Certified correlations of a spin-½ Heisenberg strip with four sites, one triangle and one hexagon per cell

Each cell n ∈ ℤ has spins aₙ, bₙ, cₙ and dₙ of length ½ (ħ = 1), and

H = Σₙ [aₙ·bₙ + aₙ·cₙ + aₙ·aₙ₊₁ + bₙ·cₙ + cₙ·dₙ + dₙ·dₙ₊₁].

Bound the mean of O = dₙ·dₙ₊₁, averaged over n, in every ground state, and then other correlations.

Bounds are rounded outwards (lower ones down, upper ones up). Widths come from the printed bounds.

The spectrum of O runs from −0.75 to 0.25. A matrix-product state of bond dimension χ = 48 has energy at most U = −1.82 per cell. A ground state of H is a trial state for H + tΣₙO, so if that operator's energy is at least L(t), then t⟨O⟩ ≥ L(t) − U.

For t = −1, that operator is the sum of the translates of

K = a₂·b₂ + a₂·c₂ + a₂·a₃ + b₂·c₂ + c₂·d₂.

The cluster also holds d₁, which this operator leaves free but the sectors count. The sectors of K begin at −(3 + 2√5)/4 ≈ −1.86803 for total spin 0, −(3 + 2√5)/4 ≈ −1.86803 for 1, −0.901 for 2 and 1.25 for 3. So ⟨O⟩ ≤ (−1.869 + 1.82)/(−1) ≤ 0.049.

Averaged over translations, any state's density matrix on the consecutive sites d₁, a₂, b₂, c₂, d₂, a₃, b₃, c₃, d₃, a₄, b₄ (written d₁…b₄) has equal marginals on its first and last seven spins. Minimizing the energy over all such matrices, at round values of t picked with hindsight from the optimization below, gives:

t | L(t) | ⟨O⟩
−1 | −1.683 | ≤ −0.137
−0.5 | −1.742 | ≤ −0.156
−0.2 | −1.8323 | ≤ 0.062
2 | −2.816 | ≥ −0.498
5 | −4.286 | ≥ −0.494
10 | −6.770 | ≥ −0.495

With t optimized for each side, and shown rounded, the interval closes as follows. Each row rests on separate certificates, which are not printed. At infinite t, H drops out, which leaves a bound on O alone, such as an end of its spectrum. Widths are fractions of the operator's spectral range.

best cluster tried of each length, by L(0) | L(0) | best t (lower, upper) | ⟨O⟩ | width | time
d₁…a₃ | −2.367 | ∞, −0.9855 | −0.75 to 0.048 | 80% | 0.05 s
c₁…a₃ | −2.333 | ∞, −1.0 | −0.75 to 0.048 | 80% | 0.05 s
a₁…d₂ | −2.333 | ∞, −1.237 | −0.75 to 0.007 | 76% | 0.1 s
a₁…a₃ | −2.088 | ∞, −0.84 | −0.75 to −0.137 | 61% | 0.3 s
d₁…a₄ | −1.917 | 5.3, −0.698 | −0.495 to −0.151 | 34% | 0.5 s
d₁…b₄ | −1.907 | 4.15, −0.636 | −0.493 to −0.167 | 33% | 2 s

Without any U, d₁…b₄ allows −0.501 to 0.25; with U = −1.074 (χ = 1), −0.501 to 0.25; with U = −1.526 (χ = 2), −0.501 to 0.110; with U = −1.705 (χ = 4), −0.501 to −0.023; with U = −1.789 (χ = 8), −0.499 to −0.121.

The same method bounds other means. The last two columns, from the density matrix that gives L(0) and from the trial state, are uncertified.

operator | spectral range | proved on d₁…b₄ | width | at L(0) | trial state
aₙ·bₙ | 1 | −0.584 to 0.179 | 76% | −0.143 | −0.298
aₙ·cₙ | 1 | −0.318 to 0.221 | 54% | 0.020 | 0.061
aₙ·aₙ₊₁ | 1 | −0.501 to −0.249 | 25% | −0.467 | −0.379
bₙ·cₙ | 1 | −0.741 to −0.017 | 72% | −0.561 | −0.446
cₙ·dₙ | 1 | −0.651 to −0.084 | 57% | −0.366 | −0.452
dₙ·dₙ₊₁ | 1 | −0.493 to −0.167 | 33% | −0.390 | −0.306
dₙ·aₙ₊₁ | 1 | −0.255 to 0.203 | 46% | 0.017 | 0.050
bₙ·dₙ | 1 | −0.036 to 0.25 | 29% | 0.202 | 0.183
cₙ·aₙ₊₁ | 1 | −0.256 to 0.172 | 43% | −0.019 | −0.039

The signs of ⟨aₙ·bₙ⟩, ⟨aₙ·cₙ⟩, ⟨dₙ·aₙ₊₁⟩, ⟨bₙ·dₙ⟩ and ⟨cₙ·aₙ₊₁⟩ stay open.